Bazley's bounds for two particles on a sphere around a magnetic monopole, with Rydberg-dressed repulsion

Two charged particles on a sphere that is pierced evenly by six flux quanta have H = ½(π₁² + π₂²) + V, with V = 800/(1 + r⁶) along the chord r, for unit radius. The π are kinetic momenta, every Landau level is kept, and there is no Zeeman term. E is the second level with total angular momentum 0, whose states are spatially symmetric.

Bounds are rounded outwards (lower ones down, upper ones up). Gaps come from the printed numbers.

Write the state as f(r) times the free state in the lowest Landau level. On f, H = 3 + K + V, and means ⟨…⟩ have the weight r¹³ on [0, 2]. Here Krᵏ = ¼k(k + 14) rᵏ − k(k + 12) rᵏ⁻², so Kr² = −28 + 8r². ⟨Krᵏ⟩ = 0 gives ⟨r²⟩ = 7/2, ⟨r⁴⟩ = 112/9, ⟨r⁶⟩ = 224/5, ⟨r⁸⟩ = 1792/11 and ⟨r¹⁰⟩ = 1792/3.

K has eigenfunctions f₀ = 1 and f₁ = 1 − (2/7)r², at 0 and 8, and ⟨f₁²⟩ = ⟨1 − (4/7)r² + (4/49)r⁴⟩ = 1 − 2 + 64/63 = 1/63. If P projects on the first n, Schwarz's inequality gives Bazley's V ≥ P(PV⁻¹P)⁻¹P. K plus this smaller operator is an n × n matrix with all other levels untouched, so its levels are lower bounds. V⁻¹ = (1 + r⁶)/800 needs
⟨f₀|1 + r⁶|f₀⟩ = ⟨1 + r⁶⟩ = 1 + 224/5 = 229/5
⟨f₀|1 + r⁶|f₁⟩ = ⟨1 − (2/7)r² + r⁶ − (2/7)r⁸⟩ = 1 − 1 + 224/5 − 512/11 = −96/55
⟨f₁|1 + r⁶|f₁⟩ = ⟨1 − (4/7)r² + (4/49)r⁴ + r⁶ − (4/7)r⁸ + (4/49)r¹⁰⟩ = 241/495.
Normalized, V⁻¹ ≈ [[0.05725, −0.01732], [−0.01732, 0.03834]], which is inverted before rounding.
For n = 2, inverting and adding K gives [[20.231, 9.138], [9.138, 38.209]], with second eigenvalue 29.22 + √(8.989² + 9.138²) ≈ 42.038. Merging all its eigenvalues, 16.402 and 42.038, with the untouched 18, 30, … leaves E − 3 ≥ 18.000.

Rayleigh–Ritz in the same functions gives upper bounds. Here are the bounds on E − 3, with gaps relative to V's shift of this level, about 26.0.
n | lower | upper | gap
2 | 18.000 | 60.949 | 165%
3 | 30.000 | 38.381 | 32%
4 | 33.955 | 34.393 | 1.7%
8 | 34.0166795 | 34.0166874 | 3.0×10⁻⁵%
16 | 34.01668174762 | 34.01668174764 | 7.7×10⁻¹¹%
Altogether 37.01668174762 ≤ E ≤ 37.01668174764.